Moment hierarchy for the spin-1/2 XY model on the frustrated bilayer square lattice, J = (1, 1, 1)

Spins 1/2 with Pauli matrices X, Y, Z sit on the infinite frustrated bilayer square lattice. Its 2D cell has two sites (A1, A2), and A1(1,0) is A1 shifted by (1,0) cells. Each cell's nine bonds form three symmetry classes:
class 1, J₁ = 1: A1–A1(1,0), A1–A1(0,1), A2–A2(1,0), A2–A2(0,1) (in a layer, making separate nets)
class 2, J₂ = 1: A1–A2 (rungs, making dimers)
class 3, J₃ = 1: A1–A2(1,0), A1–A2(−1,0), A1–A2(0,1), A1–A2(0,−1) (diagonals between the layers, making separate nets)
H = Σ J (XᵢXⱼ + YᵢYⱼ) counts each bond once. Bound the ground-state energy per site, e.

Bounds and proved ranges are rounded outwards (lower ends down, upper ends up). Gaps and percentages come from the printed numbers.

Let t₁, t₂, t₃ be the means of ⟨XX + YY⟩ over each class. Then e = 2t₁ + 0.5 t₂ + 2t₃. Averaged over spin rotations about z, a bond has ⟨XX⟩ = ⟨YY⟩ = t/2. Squares give a first bound. Products are symmetrized, so that anticommuting strings cancel, and a string outside H is bounded by ±1.
Call A1 site 0 and A1(1,0), A1(−1,0), A1(0,1), A1(0,−1), A2, A2(1,0), A2(−1,0), A2(0,1), A2(0,−1) sites 1 to 9, with T₁ = X₀X₁+X₀X₂+X₀X₃+X₀X₄+Y₀Y₁+Y₀Y₂+Y₀Y₃+Y₀Y₄, T₂ = X₀X₅+Y₀Y₅ and T₃ = X₀X₆+X₀X₇+X₀X₈+X₀X₉+Y₀Y₆+Y₀Y₇+Y₀Y₈+Y₀Y₉. For V = 11 + T₁ + 0.7 T₂ + T₃,
  0 ≤ V² = 121 + 22T₁ + 15.4 T₂ + 22T₃ + T₁² + 1.4 T₁T₂ + 2T₁T₃ + 0.49 T₂² + 1.4 T₂T₃ + T₃².
On average T₁ = 4t₁, T₂ = t₂, T₃ = 4t₃, T₁² ≤ 40, T₁T₂ = 4t₃, T₁T₃ ≤ 24 + 4t₂, T₂² ≤ 4, T₂T₃ = 4t₁ and T₃² ≤ 40, so 93.6 t₁ + 23.4 t₂ + 93.6 t₃ ≥ −250.96.
Multiplying by 0.02137 gives e ≥ −5.36302 + R, with the remainder R = −0.00024 t₁ − 0.00006 t₂ − 0.00024 t₃ (rounded away from zero). Since t₁ ≤ 2, t₂ ≤ 2 and t₃ ≤ 2, R ≥ −0.00108. So e ≥ −5.3641.

Any state bounds e from above. These repeat a unit along the given cell vectors, perhaps with commuting or disjoint gates on top, so that interval arithmetic can evaluate them on the infinite lattice.
optimized unit | repeated by | e ≤
four unentangled spins | (1,1) (1,−1) | −3.5 + 10⁻⁶
four spins with 18 commuting gates exp(−iθSᶻSᶻ), one a bond, in local axes | (1,1) (1,−1) | −3.6532
one 16-site cluster | (2,−2) (1,3) | −3.6094
one 16-site cluster joined by four 4-site gates | (2,2) (2,−2) | −3.6472

The matrix ⟨P†Q⟩ over any list of operators is positive semidefinite in every state. A ground state averaged over symmetries keeps its energy, so entries can be equated under translations and 16 point operations, and many vanish or coincide by spin symmetries and time reversal. Optimizing over the remaining entries, or moments, is a semidefinite program, whose dual certificate is verified in interval arithmetic. The list is centred on A1, with 1 included, and reach is the sum of an operator's sites' distances from the centre, in bonds. For example, with A1, A1(1,0), A2, A2(1,0) as sites 0 to 3, the matrix's real part includes
P \ Q | X₀ | X₁ | X₂ | iZ₀Y₂ | iZ₀Y₃
X₀ | 1 | (1/2)t₁ | (1/2)t₂ | (1/2)t₂ | (1/2)t₃
X₁ | (1/2)t₁ | 1 | (1/2)t₃ | 0 | 0
X₂ | (1/2)t₂ | (1/2)t₃ | 1 | −⟨Z₀Z₂⟩ | 0
iZ₀Y₂ | (1/2)t₂ | 0 | −⟨Z₀Z₂⟩ | 1 | (1/2)t₁
iZ₀Y₃ | (1/2)t₃ | 0 | 0 | (1/2)t₁ | 1

rung | operators added (how many) | moments | e ≥ | relative gap to −3.6532 | uncertified t₁, t₂, t₃ | seconds
1 | X, Y, Z to reach 1 (30); H's own bond strings to reach 1 (18) | 14 | −4.4162 | 21% | −1.24, 1.10, −1.24 | <0.1
2 | X, Y, Z to reach 5 (366); H's own bond strings to reach 3 (138) | 303 | −4.4162 | 21% | −1.24, 1.10, −1.24 | 0.5
3 | other Pauli strings on bonds to reach 2 (147) | 423 | −3.7671 | 3.1% | −1.06, 0.93, −1.06 | 1
4 | products of spins two steps apart to reach 2 (360) | 1267 | −3.7260 | 2.0% | −1.05, 0.95, −1.05 | 5
5 | X, Y, Z to reach 7 (678); H's own bond strings to reach 4 (154); other Pauli strings on bonds to reach 4 (539); products of spins two steps apart to reach 3 (504) | 2679 | −3.7181 | 1.8% | −1.05, 0.95, −1.05 | 28

Starting from rung 4's −3.7260, each group of operators is either dropped or extended by one shell, and the extensions' gains were used to choose rung 5:
operators | e ≥ if dropped | next reach (how many) | moments | e ≥ if extended
X, Y, Z | −3.7702 | 6 (510) | 1319 | −3.7213
H's own bond strings | −3.7260 | 4 (154) | 1349 | −3.7260
other Pauli strings on bonds | −3.7653 | 3 (483) | 2200 | −3.7247
products of spins two steps apart | −3.7671 | 3 (504) | 1340 | −3.7260
Dropping X, Y, Z costs most, 0.0442 or 61% of that rung's gap. Of the extensions that were run, that of X, Y, Z gains most, 0.0047 or 6.5% of that rung's gap.

Rung 5 raises the −5.3641 worked out above to −3.7181, with a separate certificate that isn't printed. So −3.7181 ≤ e ≤ −3.6532, which is 0.1532 to 0.2181 below the unentangled state's −3.5. Diagonalizing 16 sites with periods (2,2) (2,−2) gives an uncertified −3.8153, which the lower bound rules out for the infinite lattice. Minimizing and maximizing a mean under rung 4 and e ≤ −3.6532 bounds it too.
symmetry-averaged mean | rung 5, uncertified | best trial state | proved range
t₁ | −1.048 | −1.032 | −1.102 to −0.949
t₂ | 0.949 | 0.951 | 0.807 to 1.093
t₃ | −1.048 | −1.032 | −1.102 to −0.949
XX on A1–A1(1,1) (2 steps) | 0.490 | not run | 0.436 to 0.527
XX on A1–A2(1,1) (2 steps) | 0.490 | not run | 0.436 to 0.527
XX on A1–A1(2,1) (3 steps) | −0.478 | not run | −0.522 to −0.404
XX on A1–A2(2,1) (3 steps) | −0.478 | not run | not run
XX on A1–A1(2,2) (4 steps) | 0.475 | not run | not run

At other values of J₂, rung 4 and a state with commuting gates, its repeating unit and angles chosen afresh for each row, give these bounds, beside the rung's uncertified means:
J₂ | e ≥ | e ≤ | relative gap | t₁ | t₂ | t₃ | XX on A1–A1(1,1)
0.25 | −4.0912 | −4.0189 | 1.8% | −1.05 | 1.00 | −1.05 | 0.49
0.5 | −3.9672 | −3.8949 | 1.9% | −1.05 | 0.98 | −1.05 | 0.49
0.75 | −3.8455 | −3.7731 | 1.9% | −1.05 | 0.96 | −1.05 | 0.49
1.25 | −3.6085 | −3.5354 | 2.1% | −1.05 | 0.93 | −1.05 | 0.49
1.5 | −3.4931 | −3.4195 | 2.2% | −1.04 | 0.92 | −1.04 | 0.49
2 | −3.2685 | −3.1937 | 2.3% | −1.04 | 0.88 | −1.04 | 0.49